Where Temple's bound loses for ¹Σ⁺, ³Σ⁺ and ³Π in two electrons on charges 2 and 3/2 at R = 1.25 bohr

Two electrons move in the continuum around fixed point charges: X(1) and X(2) are a distance R apart, where R = 1.25. In atomic units Ĥ = h₁ + h₂ + 1/r₁₂, with h = −∇²/2 − 2/r_X(1) − (3/2)/r_X(2). Energies omit the Coulomb energy among the centres, 3/1.25 = 2.4. The point group is C∞v, of whose rotations about the z axis only multiples of 45° are used to sort the states. In each of the sectors ¹Σ⁺ (totally symmetric), ³Σ⁺ and ³Π (transforming like x), the levels are E₀ ≤ E₁ ≤ …, with each multiplet counted once. How is a trial function's residual spread over kinetic energy, and what does weighting it gain?

Bounds are rounded outwards (lower ones and ρ down, upper ones up), and gaps and percentages come from the printed numbers. Gaps, w and w·m are rounded up, and shares of ‖r‖² down.

Certified lower bounds on the levels of h include −3.337 (1σ), −2.034 (2σ), −1.293 (1π), −1.092 (3σ), −0.777 (4σ), −0.696 (2π) and −0.609 (3π). Their sums bound the levels of Ĥ, as the repulsion is positive. Bazley's projection, 1/r₁₂ ≥ (Q r₁₂ Q)⁻¹ with Q spanned by the pairs of 37 orbitals, restores part of it:

sector | some low configurations without repulsion | Bazley's E₀ ≥ | Bazley's E₁ ≥
¹Σ⁺ | (1σ)² −6.674, 1σ 2σ −5.371, 1σ 3σ −4.429 | −5.652 | −4.439
³Σ⁺ | 1σ 2σ −5.371, 1σ 3σ −4.429, 1σ 4σ −4.114 | −4.730 | −4.007
³Π | 1σ 1π −4.630, 1σ 2π −4.033, 1σ 3π −3.946 | −4.095 | −3.699

For a normalized ψ of K symmetrized correlated Gaussians, λ = ⟨Ĥ⟩ is an upper bound and r = (Ĥ − λ)ψ is the residual. If λ < ρ ≤ E₁, then (Ĥ − E₀)(Ĥ − ρ) ≥ 0, which gives Temple's E₀ ≥ λ − ‖r‖²/(ρ − λ). Even with half its kinetic energy, h is certified to stay above −5.4. So with T the electrons' kinetic energy and any s > 0, Ĥ + c ≥ (T + s)/2 for c = 10.8 + s/2. Dividing the product by Ĥ + c discounts the residual's short wavelengths, and gives the weighted bound E₀ ≥ λ − μ(ρ + c)/(ρ − λ) for a certified μ ≥ 2⟨r|(T + s)⁻¹|r⟩. Both norms are rounded up far enough to cover the rounding of λ.

Both norms come from m(t) = ⟨r|exp(−tT)|r⟩, in which kinetic energies above about 1/t are damped: ‖r‖² = m(0), and μ must be at least 2∫exp(−st)m(t)dt over t > 0. That integrand is convex, so trapezoids overestimate it, and any μ ≥ Σ w·m will do. The weight w is exp(−st) times the lengths of the intervals beside t, with 2/s for the unbounded one. Each sector's first table has m for several bases, and that sum for the largest, all rounded up. Its second compares some smaller bases' gaps with their error, estimated by the height δ of their λ above the best one.

¹Σ⁺ has ρ = −4.439, s = 2 and c = 11.8:

t | m, K = 16 | m, K = 64 | m, K = 256 | w | w·m
0 | 2.10 | 0.348 | 0.0683 | 1.00×10⁻⁶ | 6.83×10⁻⁸
1×10⁻⁶ | not computed | not computed | 0.00572 | 5.00×10⁻⁶ | 2.86×10⁻⁸
5×10⁻⁶ | not computed | not computed | 0.00136 | 1.90×10⁻⁵ | 2.59×10⁻⁸
2×10⁻⁵ | not computed | 0.0689 | 0.000442 | 9.50×10⁻⁵ | 4.20×10⁻⁸
0.0001 | not computed | 0.0289 | 0.000119 | 0.000480 | 5.72×10⁻⁸
0.0005 | 0.491 | 0.00836 | 3.57×10⁻⁵ | 0.00190 | 6.79×10⁻⁸
0.002 | 0.212 | 0.00252 | 1.38×10⁻⁵ | 0.00947 | 1.31×10⁻⁷
0.01 | 0.0617 | 0.000675 | 4.24×10⁻⁶ | 0.0471 | 2.00×10⁻⁷
0.05 | 0.0117 | 0.000123 | 7.75×10⁻⁷ | 0.172 | 1.34×10⁻⁷
0.2 | 0.00206 | 1.62×10⁻⁵ | 1.09×10⁻⁷ | 0.637 | 6.95×10⁻⁸
1 | 0.000214 | 9.71×10⁻⁷ | 6.61×10⁻⁹ | 0.244 | 1.62×10⁻⁹

The sum is at most 8.27×10⁻⁷. With μ = 8.27×10⁻⁷ and λ = −5.59588930 the gap is 8.27×10⁻⁷·7.361/1.15688930 ≤ 0.00000527, against Temple's 0.0683/1.15688930 ≤ 0.0591. So E₀ ∈ [−5.59589457, −5.59588930].

K | λ | δ | ‖r‖² | μ | Temple gap/δ | weighted gap/δ
4 | −5.524 | 0.0719 | 5.47 | 0.138 | 70 | 13
8 | −5.573 | 0.0229 | 4.03 | 0.0508 | 155 | 14
16 | −5.5917 | 0.00419 | 2.10 | 0.0103 | 435 | 16
32 | −5.59533 | 0.000559 | 1.06 | 0.00144 | 1640 | 16
64 | −5.595841 | 4.83×10⁻⁵ | 0.348 | 0.000131 | 6228 | 17

³Σ⁺ has ρ = −4.007, s = 2 and c = 11.8:

t | m, K = 16 | m, K = 64 | m, K = 256 | w | w·m
0 | 2.36 | 0.422 | 0.0632 | 1.00×10⁻⁶ | 6.32×10⁻⁸
1×10⁻⁶ | not computed | not computed | 0.00525 | 5.00×10⁻⁶ | 2.63×10⁻⁸
5×10⁻⁶ | not computed | not computed | 0.00126 | 1.90×10⁻⁵ | 2.40×10⁻⁸
2×10⁻⁵ | not computed | 0.0924 | 0.000429 | 9.50×10⁻⁵ | 4.08×10⁻⁸
0.0001 | not computed | 0.0320 | 0.000157 | 0.000480 | 7.54×10⁻⁸
0.0005 | 0.645 | 0.00967 | 7.61×10⁻⁵ | 0.00190 | 1.45×10⁻⁷
0.002 | 0.246 | 0.00289 | 3.95×10⁻⁵ | 0.00947 | 3.75×10⁻⁷
0.01 | 0.0777 | 0.000766 | 1.25×10⁻⁵ | 0.0471 | 5.89×10⁻⁷
0.05 | 0.0184 | 0.000163 | 2.06×10⁻⁶ | 0.172 | 3.55×10⁻⁷
0.2 | 0.00329 | 2.31×10⁻⁵ | 2.28×10⁻⁷ | 0.637 | 1.46×10⁻⁷
1 | 0.000172 | 2.07×10⁻⁶ | 1.07×10⁻⁸ | 0.244 | 2.62×10⁻⁹

The sum is at most 1.85×10⁻⁶. With μ = 1.85×10⁻⁶ and λ = −4.7185064 the gap is 1.85×10⁻⁶·7.793/0.7115064 ≤ 0.0000203, against Temple's 0.0632/0.7115064 ≤ 0.0889. So E₀ ∈ [−4.7185267, −4.7185064].

K | λ | δ | ‖r‖² | μ | Temple gap/δ | weighted gap/δ
1 | −4.206 | 0.513 | 7.64 | 0.753 | 75 | 57
2 | −4.450 | 0.269 | 7.31 | 0.398 | 61 | 26
4 | −4.615 | 0.104 | 5.65 | 0.157 | 89 | 19
8 | −4.688 | 0.0305 | 4.40 | 0.0637 | 212 | 24

³Π has ρ = −3.699, s = 2 and c = 11.8 (its Gaussians also reach ³Φ, which Bazley's bound puts above −3.637):

t | m, K = 16 | m, K = 64 | m, K = 256 | w | w·m
0 | 1.12 | 0.262 | 0.0824 | 5.00×10⁻⁶ | 4.12×10⁻⁷
5×10⁻⁶ | not computed | not computed | 0.00609 | 2.00×10⁻⁵ | 1.22×10⁻⁷
2×10⁻⁵ | not computed | 0.0568 | 0.00236 | 9.50×10⁻⁵ | 2.25×10⁻⁷
0.0001 | not computed | 0.0189 | 0.000804 | 0.000480 | 3.86×10⁻⁷
0.0005 | 0.218 | 0.00565 | 0.000303 | 0.00190 | 5.76×10⁻⁷
0.002 | 0.0921 | 0.00208 | 0.000136 | 0.00947 | 1.29×10⁻⁶
0.01 | 0.0318 | 0.000666 | 4.62×10⁻⁵ | 0.0471 | 2.18×10⁻⁶
0.05 | 0.00916 | 0.000159 | 1.10×10⁻⁵ | 0.172 | 1.90×10⁻⁶
0.2 | 0.00177 | 3.13×10⁻⁵ | 1.89×10⁻⁶ | 0.637 | 1.21×10⁻⁶
1 | 0.000142 | 2.83×10⁻⁶ | 1.06×10⁻⁷ | 0.244 | 2.59×10⁻⁸

The sum is at most 8.33×10⁻⁶. With μ = 8.33×10⁻⁶ and λ = −4.084395 the gap is 8.33×10⁻⁶·8.101/0.385395 ≤ 0.000176, against Temple's 0.0824/0.385395 ≤ 0.214. So E₀ ∈ [−4.084571, −4.084395].

K | λ | δ | ‖r‖² | μ | Temple gap/δ | weighted gap/δ
1 | −3.730 | 0.354 | 3.95 | 0.498 | 360 | 368
2 | −3.938 | 0.146 | 4.37 | 0.220 | 125 | 51
4 | −4.024 | 0.0604 | 3.27 | 0.0857 | 167 | 35
8 | −4.070 | 0.0144 | 2.07 | 0.0234 | 387 | 35

At most 2.72 m(t) of ‖r‖² can lie at kinetic energies T < 1/t, so the rest lies higher. That share is shown for the largest basis, using a lower bound on its ‖r‖². The table also gives the factors by which the error and the two norms fall as K grows, and the enclosure's width relative to the ionization energy (the ion's ground energy, from a separate trial function, less this level's upper bound: −3.336 + 5.595 = 2.259 for ¹Σ⁺, −3.336 + 4.718 = 1.382 for ³Σ⁺, −3.336 + 4.084 = 0.748 for ³Π).

sector | share of ‖r‖² | K | δ falls by | μ by | ‖r‖² by | width | seconds for the largest basis
¹Σ⁺ | 1 − 2.72·0.00572/0.0680 ≥ 77% at T > 1000000 | 16 → 64 | 87 | 79 | 6.0 | 0.00023% | 20
³Σ⁺ | 1 − 2.72·0.00525/0.0630 ≥ 77% at T > 1000000 | 2 → 8 | 8.8 | 6.2 | 1.7 | 0.0015% | 19
³Π | 1 − 2.72·0.00609/0.0816 ≥ 79% at T > 200000 | 2 → 8 | 10 | 9.4 | 2.1 | 0.024% | 28